The ground-state spin of Mn₆ as a Möbius ladder with 3 rungs

Sites 1, 2, 4, 6 are Mn²⁺ (s = 5/2); sites 3, 5 are Mn³⁺ (s = 2). H = Σ J Sᵢ·Sⱼ over 9 bonds (model values, cm⁻¹):
J = 4 on 1–4
J = −4 on 2–5, 3–4, 3–6, 4–5
J = 2 on 1–2, 1–6, 2–3, 5–6
Without diagonalizing, which total spin from 0 to 14 has the least energy E(S)? M is the total Sᶻ.

Bounds are rounded outwards (lower ones down, upper ones up) unless marked “about”. Differences and the percentage come from the printed bounds.

Lieb–Mattis fails on the loop 1–2–3–4–1, with its 3 antiferromagnetic bonds. A best collinear state turns 2…6 down and frustrates 2–3, 5–6, for an energy −150 + 2×20 = −110 and |M| = 9.

S(A) sums the spins on the sites A, and a ⊗ b → c gives the sizes of two spins and of their sum. In a coupled state Sᵢ acts as gᵢS(A) (projection theorem), with g = 1 at first. Joining A to B adds the energy K times the product S(A)·S(B), where K = Σ J gᵢgⱼ over the bonds between them:
  Align S(2,5) to 9/2: g = 4/9 for s = 2 and 5/9 for s = 5/2, inner bonds −4×5 = −20.
  Align S(3,6) to 9/2: g = 4/9 for s = 2 and 5/9 for s = 5/2, inner bonds −4×5 = −20.
  S(2,5) with S(3,6), 9/2 ⊗ 9/2 → 7: product (56 − 24.75 − 24.75)/2 = 3.25, K = 2×2×(4/9)×(5/9) = 80/81, energy 260/81; g scales by 1/2 and 1/2.
  S(2,3,5,6) with S₄, 7 ⊗ 5/2 → 19/2: product (99.75 − 56 − 8.75)/2 = 17.5, K = −2×4×(2/9) = −16/9, energy −280/9; g scales by (56 + 17.5)/99.75 = 14/19 and 5/19.
  S₁ with S(2…6), 5/2 ⊗ 19/2 → 7: product (56 − 8.75 − 99.75)/2 = −26.25, K = 2×2×(35/171) + 4×(5/19) = 320/171, energy −2800/57.
So min E ≤ −2×20 + 260/81 − 280/9 − 2800/57 < −117.02, with S = 7. A matrix-product state certifies E(6) ≤ −118.38. Any sector with a lower bound above that is out.

Split H − 18M into solvable pieces, whose minima add up to a lower bound. M′ is a piece's own M:
  2 S₂·S₃ − 9M′ is least at 5/2 ⊗ 2 → 7/2: 2×0.5 − 9×(7/2) = −30.5; likewise S₅·S₆
  −4 S₂·S₅ is least at 5/2 ⊗ 2 → 9/2: 4×(−5) = −20; likewise S₃·S₆
  −4 S₃·S₄ is least at 2 ⊗ 5/2 → 9/2: 4×(−5) = −20; likewise S₄·S₅
  2 S₁·S(2,4) − 9M′ is least at 5/2 ⊗ 5 → 7/2: 2×(−11.5) − 9×(7/2) = −54.5; likewise S₁·S(4,6)
Bonds in several pieces get their full J: 2×2 = 4 on 1–4 (and bonds equivalent by symmetry). The pieces' fields total 2×9 = 18 on 1, 2, 4, 6; 9 on 3, 5. The field missing on single spins costs at most 2×9×2 = 36. The sum is −2×30.5 − 2×20 − 2×20 − 2×54.5 − 36 = −286, so at M = S, E(S) ≥ −286 + 18S. That reaches −118.38 at S ≈ 9.31, and excludes S ≥ 10.

A moment bound minimizes ⟨H⟩ requiring only ⟨O†O⟩ ≥ 0 for spin polynomials O of a given degree (at degree 3, scalars and vectors on connected sites), and that S² acts as S(S+1) in the moments used. Optimality adds two facts about a sector's lowest state: ⟨[H, Sᵢ·Sⱼ×Sₖ]⟩ = 0, and ⟨[O, [H, O]]⟩ ≥ 0 for O = Σ c Sᵢ·Sⱼ. Certified bounds on E(S) (costs are for S = 6), with a dash where one wasn't run:
S | multiplets | degree 1 (9 moments, <0.1 s) ≥ | degree 2 (75, <0.1 s) ≥ | + optimality (75, <0.1 s) ≥ | + degree 3 (361, 0.4 s) ≥ | trial ≤
0 | 90 | −124.11 | −101.80 | – | – | –
1 | 255 | −135.03 | −106.47 | – | – | –
2 | 381 | −141.72 | −110.65 | – | – | –
3 | 454 | −147.23 | −114.06 | – | – | –
4 | 470 | −151.68 | −116.60 | – | – | –
5 | 435 | −155.12 | −118.24 | −118.19 | −117.61 | −117.60
6 | 365 | −157.58 | −118.96 | −118.91 | −118.40 | −118.38
7 | 280 | −159.05 | −118.76 | −118.72 | −118.29 | −118.28
8 | 196 | −159.54 | −117.61 | – | – | –
9 | 124 | −159.07 | −115.49 | – | – | –
The spins not listed are already excluded.

Degree 1 removes none; degree 2 removes S = 0 to 5, 8 and 9; optimality removes none; degree 3 removes S = 7. E(6) is enclosed to 0.02 cm⁻¹ (0.017% of 118.38). So the ground state has S = 6, and not the collinear 9. The lowest level of another spin lies between −118.29 + 118.38 = 0.09 and −118.28 + 118.4 = 0.12 cm⁻¹ higher. In H − hM, no higher spin crosses before h = 0.09 cm⁻¹, about 0.096 T at g = 2 (0.9337 cm⁻¹ per tesla).

Uncertified mean ⟨Sᶻᵢ⟩ at M = S = 6 in the last relaxation (trial state in brackets): −2.11 (−2.11) on {1}, 1.52 (1.52) on {2,6}, 1.38 (1.38) on {3,5}, 2.30 (2.30) on {4}. Over all sites they add up to M, apart from rounding.